CO₂²¹⁺ as an isosceles triangle with an apex of 120°: a lower bound from the local energy, built term by term

An electron moves around these fixed nuclei, with positions (x, y, z) in bohr:
  1: charge 6 at (−0.165, 0, 0)
  2: charge 8 at (0.035, 0.346, 0)
  3: charge 8 at (0.035, −0.346, 0)
E is the ground-state energy. In atomic units, without the constant repulsion between the nuclei, H = −∇²/2 + V, where V is the sum over the nuclei of −(charge)/(distance from the nucleus). Write Δ for ∇².
A variational calculation with many Gaussians gives E ≈ −63.884 (computed). The task is to prove a lower bound without a basis set.

Terms that are alike share a coefficient, and are written as sums:
  Σ is over all the nuclei
  Σ_A is over nucleus 1
  Σ_B is over nuclei 2 and 3
  Σ_K is over the pairs (1, 2) and (1, 3), 0.40 apart
  Σ_L is over the pair (2, 3), 0.69 apart
  Σ_T is over the triple (1, 2, 3)
Inside a sum, a, b and d are the electron's distances from the first, second and third nucleus. So |∇a| = 1 and Δa = 2/a, and c = ∇a·∇b is the cosine of the angle between the directions to the two nuclei. Also r² = x² + y² + z².

The local energy of φ = exp(−S) is
  W = Hφ/φ = V + ΔS/2 − |∇S|²/2.
For any state ψ, integration by parts gives ⟨ψ|H − W|ψ⟩ = ∫|∇ψ − ψ∇φ/φ|²/2 ≥ 0, so E ≥ inf W (Barta's inequality). Here S must be finite inside the region. It may have cusps, but no kink across a surface, which would add a delta function to W. W is concave in the coefficients of S, so optimizing them is a convex problem with one constraint for each configuration, and only a few constraints are active. Adding a multiple of f to S changes W at the rate Δf/2 − ∇S·∇f. It can raise the best bound by at most its coefficient times the sum of these rates, weighted by the active constraints' Lagrange multipliers. Limits are for ε → 0⁺. Where W diverges, the constraint is that its leading coefficient is not negative, and the rates are those of that coefficient. The rates use the printed coefficients. Multipliers and optimized values are only computed. The multipliers add up to 1, apart from those where W diverges, and negligible ones are left out. “Proved” means that W ≥ the bound was verified for all configurations by interval arithmetic on boxes, with 1/r as a coordinate far away, and with each pole bounded through its coefficient. Proved bounds are rounded down, and the gaps and their percentages come from the bounds and E as printed.

Start with S = α Σ_A(a) + β Σ_B(a), a product of orbitals on all the nuclei. W's poles at the nuclei must not be negative, so α ≥ 6 and β ≥ 8. But far away all the ∇a are parallel, so |∇S|² tends to at least 484, and the best bound is only −242. S needs each cusp only near its own nucleus.

Each new term comes from a scan of simple ones, with additive constants sized from the variational calculation. Every candidate in turn is added, with all the coefficients roughly optimized, and one is picked by how close its bound comes to the computed E, with a penalty for a long formula. The other candidates shown are sampled afterwards, favouring those that gain, but leaving out any that beat it or nearly tie. Pairs of the candidates shown are tried too, though some may be skipped. A pair is kept only if it looks clearly better than those tried that include the term picked and have no tiny coefficient. The search also tries dropping a term that it added earlier. These tries are reported only when they are adopted.

Round 1. About 190 candidates are tried for a term γf, including these:
  f = Σ_T(abd/(a + b + d)³).
  f = ln(Σ(exp(−6a))), for which, with m for the sum, ∇m = Σ((−6 exp(−6a))∇a), Δm = Σ((36 − 12/a) exp(−6a)) and Δf = Δm/m − |∇m|²/m².
  f = Σ_B(1/(0.01 + a²)), Δf = Σ_B(8a²/(0.01 + a²)³ − 6/(0.01 + a²)²).
  f = x²/(0.01 + r²), Δf = 2/(0.01 + r²) − 14x²/(0.01 + r²)² + 8r²x²/(0.01 + r²)³.
With all the coefficients optimized again:
  f | best γ | bound
  Σ_T(abd/(a + b + d)³) | 41 | −87.4
  ln(Σ(exp(−6a))) | −1.4 | −66.4
  Σ_B(1/(0.01 + a²)) | no gain (meaning under about 1% of what is left to gain)
  x²/(0.01 + r²) | no gain
Keep ln(Σ(exp(−6a))), so that S = α Σ_A(a) + β Σ_B(a) + γ ln(Σ(exp(−6a))).
With γ = −1.37, β = 0.7 and α = 0.08, E ≥ −66.5 is proved, which leaves a gap of 2.6 to the computed E.
At the optimum, the active constraints are:
  (1) (−0.11, 0.33, 0), 0.15 from nucleus 2: multiplier 0.47
  (2) (0.04, 0, 0.09), 0.22 from nucleus 1: multiplier 0.31
  (3) (−0.013, 0.402, 0), 0.074 from nucleus 2: multiplier 0.22

Round 2. About 180 candidates are tried for a term δf, including these:
  f = Σ_K((a − b)⁴), Δf = Σ_K(8(a − b)³/a − 8(a − b)³/b + 24(1 − c)(a − b)²).
  f = Σ_T(ln(a + b + d)).
  f = z²/(0.01 + r²)², Δf = 2/(0.01 + r²)² − 28z²/(0.01 + r²)³ + 24r²z²/(0.01 + r²)⁴.
  f = Σ_B(ln(0.05 + a)), Δf = Σ_B(2/(a(0.05 + a)) − 1/(0.05 + a)²).
  f = Σ_L((a − b)²), Δf = Σ_L(12 − 4a/b − 4b/a − 4c).
With all the coefficients optimized again:
  f | rates at (1), (2), (3) | weighted sum | best δ | bound
  Σ_K((a − b)⁴) | −0.037, 0.43, −0.95 | −0.093 | no gain
  Σ_T(ln(a + b + d)) | −1.3, 2.6, −6.6 | −1.3 | −0.37 | −66.13
  z²/(0.01 + r²)² | 58, −5600, 34 | −1700 | no gain
  Σ_B(ln(0.05 + a)) | −14, 3.6, −5.4 | −6.7 | −0.0091 | −66.40
  Σ_L((a − b)²) | −1.1, 3.7, −15 | −2.7 | −0.46 | −65.32
Keep Σ_L((a − b)²), so that S = α Σ_A(a) + β Σ_B(a) + γ ln(Σ(exp(−6a))) + δ Σ_L((a − b)²).
With δ = −0.46, γ = −1.173, β = 1.08 and α = 0.34, E ≥ −65.34 is proved, which leaves a gap of 1.5.
At the optimum, the active constraints are:
  (1) (0.01, 0, 0.12), 0.21 from nucleus 1: multiplier 0.49
  (2) (−0.276, 0, 0), 0.11 from nucleus 1: multiplier 0.26
  (3) (−0.1, 0.33, 0), 0.14 from nucleus 2: multiplier 0.17
  (4) (0.031, 0.394, 0.001), 0.048 from nucleus 2: multiplier 0.08

Round 3. About 180 candidates are tried for a term ηf, including these:
  f = Σ_A(ln(0.5 + a)), Δf = Σ_A(2/(a(0.5 + a)) − 1/(0.5 + a)²).
  f = 1/Σ(a), for which, with m for the sum, ∇m = Σ((1)∇a), Δm = Σ(2/a) and Δf = 2|∇m|²/m³ − Δm/m².
  f = Σ_L(1/(a² + b²)), Δf = Σ_L(−12/(a² + b²)² + 8a²/(a² + b²)³ + 8b²/(a² + b²)³ + 16abc/(a² + b²)³).
  f = Σ_L(ln(0.1 + (a − b)²)), Δf = Σ_L(4(a − b)/(a(0.1 + (a − b)²)) − 4(a − b)/(b(0.1 + (a − b)²)) + 4(1 − c)/(0.1 + (a − b)²) + 8(a − b)²(c − 1)/(0.1 + (a − b)²)²).
  f = Σ_K(ln(a² + b²)), Δf = Σ_K(12/(a² + b²) − 4a²/(a² + b²)² − 4b²/(a² + b²)² − 8abc/(a² + b²)²).
  f = Σ_T(abd/(a + b + d)²).
  f = x/(0.03 + r²)², Δf = 24r²x/(0.03 + r²)⁴ − 20x/(0.03 + r²)³.
With all the coefficients optimized again:
  f | rates at (1), (2), (3), (4) | weighted sum | best η | bound
  Σ_A(ln(0.5 + a)) | −1.3, −0.30, 2.2, −7.0 | −0.90 | −0.56 | −64.98
  1/Σ(a) | −0.97, 11, 1.4, 6.4 | 3.1 | 0.17 | −65.09
  Σ_L(1/(a² + b²)) | −47, 43, 17, 44 | −5.4 | no gain
  Σ_L(ln(0.1 + (a − b)²)) | 36, 22, −9.6, −46 | 18 | 0.020 | −65.12
  Σ_K(ln(a² + b²)) | 9.4, −32, 14, −49 | −5.3 | −0.030 | −65.24
  Σ_T(abd/(a + b + d)²) | −0.36, −0.22, −0.14, 2.0 | −0.097 | −1.8 | −65.22
  x/(0.03 + r²)² | −2000, −1100, 160, 79 | −1200 | −0.00015 | −65.23
Some of their pairs, including the one that looked best, as ηf + ζg:
  f | g | best η, ζ | bound
  Σ_A(ln(0.5 + a)) | Σ_L(ln(0.1 + (a − b)²)) | −0.53, 0.011 | −64.87
  1/Σ(a) | Σ_L(1/(a² + b²)) | 0.29, −0.025 | −64.62
  Σ_A(ln(0.5 + a)) | Σ_T(abd/(a + b + d)²) | −0.47, −0.42 | −64.97
  Σ_L(1/(a² + b²)) | Σ_K(ln(a² + b²)) | −0.0064, −0.033 | −65.18
Keep 1/Σ(a) and Σ_L(1/(a² + b²)), so that S = α Σ_A(a) + β Σ_B(a) + γ ln(Σ(exp(−6a))) + δ Σ_L((a − b)²) + η/Σ(a) + ζ Σ_L(1/(a² + b²)).
With ζ = −0.024, η = 0.3, δ = −0.6, γ = −1.15, β = 1.25 and α = 0.74, E ≥ −64.65 is proved, which leaves a gap of 0.77.
At the optimum, the active constraints are:
  (1) (−0.02, 0.2, 0), 0.16 from nucleus 2: multiplier 0.42
  (2) (−0.33, 0, 0), 0.17 from nucleus 1: multiplier 0.3
  (3) (0.11, 0.39, 0), 0.087 from nucleus 2: multiplier 0.23
  (4) (−0.06, 0, 0.22), 0.24 from nucleus 1: multiplier 0.05

Round 4. About 170 candidates are tried for a term κf, including these:
  f = Σ_K(ln(a² + b²)).
  f = Σ_T(abd/(a + b + d)³).
  f = ln(10 Σ_A(exp(−6a)) + Σ_B(exp(−6a))).
  f = z²/√(0.1 + r²), Δf = −7z²/((0.1 + r²)√(0.1 + r²)) + 3r²z²/((0.1 + r²)²√(0.1 + r²)) + 2/√(0.1 + r²).
  f = Σ_K(1/(a² + b²)), Δf = Σ_K(−12/(a² + b²)² + 8a²/(a² + b²)³ + 8b²/(a² + b²)³ + 16abc/(a² + b²)³).
  f = Σ_K(b/(0.2 + a)), Δf = Σ_K(2/(b(0.2 + a)) − 2b/(a(0.2 + a)²) − 2c/(0.2 + a)² + 2b/(0.2 + a)³).
With all the coefficients optimized again:
  f | rates at (1), (2), (3), (4) | weighted sum | best κ | bound
  Σ_K(ln(a² + b²)) | 86, −43, −49, −22 | 11 | 0.016 | −64.46
  Σ_T(abd/(a + b + d)³) | −0.18, −0.43, −0.015, −0.37 | −0.23 | −0.58 | −64.51
  ln(10 Σ_A(exp(−6a)) + Σ_B(exp(−6a))) | −25, 16, 15, 15 | −1.5 | −0.047 | −64.56
  z²/√(0.1 + r²) | 2.7, 2.2, 1.9, −6.4 | 1.9 | 0.034 | −64.56
  Σ_K(1/(a² + b²)) | −810, 230, 200, 190 | −220 | −0.0012 | −64.42
  Σ_K(b/(0.2 + a)) | 6.7, 5.9, 6.9, 12 | 6.8 | 0.0067 | −64.58
Keep Σ_K(1/(a² + b²)), so that S = α Σ_A(a) + β Σ_B(a) + γ ln(Σ(exp(−6a))) + δ Σ_L((a − b)²) + η/Σ(a) + ζ Σ_L(1/(a² + b²)) + κ Σ_K(1/(a² + b²)).
With κ = −0.0012, ζ = −0.026, η = 0.37, δ = −0.56, γ = −1.16, β = 1.28 and α = 0.695, E ≥ −64.44 is proved, which leaves a gap of 0.56.
At the optimum, the active constraints are:
  (1) (−0.05, 0, 0.21), 0.24 from nucleus 1: multiplier 0.39
  (2) (0.09, 0.425, 0), 0.096 from nucleus 2: multiplier 0.21
  (3) (−0.01, 0.24, 0), 0.12 from nucleus 2: multiplier 0.17
  (4) (−0.08, 0.29, 0.13), 0.18 from nucleus 2: multiplier 0.16
  (5) (−0.03, 0, 0), 0.14 from nucleus 1: multiplier 0.07
  (6) (ε − 0.165, 0, 0), on nucleus 1: εW → α − 5.08γ − 1.57η − 6 (to three digits), multiplier 0.9

Round 5. About 170 candidates are tried for a term νf, including these:
  f = x/(0.01 + r²)², Δf = 24r²x/(0.01 + r²)⁴ − 20x/(0.01 + r²)³.
  f = x/(0.03 + r²)².
  f = x²/(0.1 + r²)², Δf = 2/(0.1 + r²)² − 28x²/(0.1 + r²)³ + 24r²x²/(0.1 + r²)⁴.
  f = Σ_L(ln(a + b)), Δf = Σ_L(2/(a(a + b)) + 2/(b(a + b)) − 2(1 + c)/(a + b)²).
  f = Σ_K((a − b)²/(a + b)²), Δf = Σ_K(4(a − b)/(a(a + b)²) − 4(a − b)/(b(a + b)²) + 4(1 − c)/(a + b)² − 4(a − b)²/(a(a + b)³) − 4(a − b)²/(b(a + b)³) + 12(1 + c)(a − b)²/(a + b)⁴).
With all the coefficients optimized again:
  f | rates at (1), (2), (3), (4), (5), (6) | weighted sum | best ν | bound
  x/(0.01 + r²)² | −1800, 64, 400, −55, 190000, 0 | 13000 | no gain
  x/(0.03 + r²)² | −470, 29, 260, 42, 6200, 0 | 310 | no gain
  x²/(0.1 + r²)² | 48, 3.9, 39, 8.4, 110, 0 | 35 | 0.0060 | −64.34
  Σ_L(ln(a + b)) | −2.5, −10, 14, −3.4, 10, 0 | −0.54 | −0.040 | −64.41
  Σ_K((a − b)²/(a + b)²) | 12, 9.0, 15, 12, 17, −20 | −5.8 | −0.0032 | −64.41
Keep x²/(0.1 + r²)², so that S = α Σ_A(a) + β Σ_B(a) + γ ln(Σ(exp(−6a))) + δ Σ_L((a − b)²) + η/Σ(a) + ζ Σ_L(1/(a² + b²)) + κ Σ_K(1/(a² + b²)) + νx²/(0.1 + r²)².
With ν = 0.006, κ = −0.002, ζ = −0.024, η = 0.4, δ = −0.53, γ = −1.178, β = 1.22 and α = 0.72, E ≥ −64.36 is proved, which leaves a gap of 0.48.

So far, S = 0.72 Σ_A(a) + 1.22 Σ_B(a) − 1.178 ln(Σ(exp(−6a))) − 0.53 Σ_L((a − b)²) + 0.4/Σ(a) − 0.024 Σ_L(1/(a² + b²)) − 0.002 Σ_K(1/(a² + b²)) + 0.006x²/(0.1 + r²)²
gives E ≥ −64.36. The gap is 0.75% of the binding energy, −E.

The search went further. Those steps are left out, as each gained little or was not proved, but they did lead to a better bound. The best one proved is E ≥ −64.29, which leaves a gap of 0.41, and comes from
  S = 0.724 Σ_A(a) + 1.29 Σ_B(a) − 1.172 ln(Σ(exp(−6a))) − 0.52 Σ_L((a − b)²) + 0.43/Σ(a) − 0.02 Σ_L(1/(a² + b²)) − 0.0016 Σ_K(1/(a² + b²)) + 0.0088x²/(0.1 + r²)² + 0.04z²/√(0.01 + r²).